A one-dimensional cluster ABC with contact forces

The real line holds one particle A of mass 4, one particle B of mass 5 and one particle C of mass 2. H = Σpᵢ²/2mᵢ + Σgᵢⱼδ(xᵢ − xⱼ) over three pairs (ħ = 1), where g(AB) = −3, g(AC) = −2 and g(BC) = −3. Is ABC stable, and where is the bottom E of its spectrum?

Decimal bounds, including those on the margin of stability, are rounded outwards (lower ones down, upper ones up). Percentages come from the printed bounds.

A pair of reduced mass μ has the cusp exp(−κ|x|), with κ = −μg: κ(AB) = 3 × 20/9 = 20/3, κ(AC) = 2 × 4/3 = 8/3 and κ(BC) = 3 × 10/7 = 30/7. So AB is bound at −½ × 20/3 × 3 = −10, AC is bound at −½ × 8/3 × 2 = −8/3 and BC is bound at −½ × 30/7 × 3 = −45/7.

Hall–Post: the internal kinetic energy is the sum of the pairs' relative ones with weights (mᵢ + mⱼ)/11, and each weight divides that pair's energy. That gives E ≥ −10/(9/11) − (8/3)/(6/11) − (45/7)/(7/11) = −12001/441 ≥ −27.2132.

Barta: E is at least the least Hψ/ψ of any positive ψ. The product ψ of the three cusps cancels every δ, and decays in each gap at the rate a = Σκ of the pairs spanning it. With vᵢ = −∂ᵢ ln ψ/mᵢ, the three orderings up to reflection have
ordering | a | v | Hψ/ψ = −Σ½mv² | probability
ABC | 28/3, 146/21 | −7/3, 10/21, 73/21 | −98/9 − 250/441 − 5329/441 = −1483/63 | 115/286
ACB | 28/3, 230/21 | −7/3, −17/21, 46/21 | −98/9 − 289/441 − 5290/441 = −1483/63 | 73/286
BAC | 230/21, 146/21 | −46/21, 1, 73/21 | −5290/441 − 2 − 5329/441 = −1643/63 | 49/143
The least value, in BAC, proves E ≥ −1643/63 ≥ −26.0794. The probabilities go as 1/Πa, and averaging gives E ≤ −73303/3003 ≤ −24.4099.

The v need not be a gradient. Squaring ∂ᵢ + mᵢvᵢ proves E ≥ −max Σ½mv² whenever the separation speeds of two neighbours, before and after their exchange, add up to at least −2g: 6 for AB, 4 for AC and 6 for BC. The optimum rounds to this, with v reversed and negated in mirror images.
ordering | v | Σ½mv²
ABC | −2.39, 0.51, 3.51 | 24.39455
ACB | −2.39, −0.77, 2.23 | 24.44935
BAC | −2.12, 0.98, 3.36 | 24.4464
In ABC, for instance, AB has 2.9 + 3.1 = 6 with BAC and BC has 3 + 3 = 6 with ACB. Hence E ≥ −24.44935.

For an upper bound, let the rate in a gap depend freely on the two groups that it separates: a = 9.5 for A–BC, 10.9 for B–AC and 6.9 for C–AB.
ordering | probability | v | Σ½mv² | contacts Σga
ABC | 0.3993 | −2.375, 0.52, 3.45 | 23.86 | −28.5 − 20.7 = −49.2
ACB | 0.2527 | −2.375, −0.7, 2.18 | 23.65 | −19 − 32.7 = −51.7
BAC | 0.3480 | −2.18, 1, 3.45 | 25.78 | −32.7 − 13.8 = −46.5
The unrounded entries give E ≤ −24.4155, and sums of 3, 8 and 24 such functions give −24.4174, −24.4193 and −24.4199 (0.50 s).

Against E ≤ −24.4199, relative gaps are 11% for Hall–Post, 6.8% for Barta and 0.028% for the unrounded v, whose bound is −24.4267 (8 ms). Uncertified, the optimum's multipliers (and the trial state) give probability 0.395 (0.397) to ABC, 0.356 (0.351) to BAC and 0.249 (0.252) to ACB, while ⟨δ⟩ is 7.55 (7.56) for AB, 4.78 (4.78) for AC and 5.55 (5.53) for BC.

Thresholds are −10 for C + AB, −45/7 for A + BC and −8/3 for B + AC. So ABC is stable, by at least 14.4199 and at most 14.4267, against C + AB.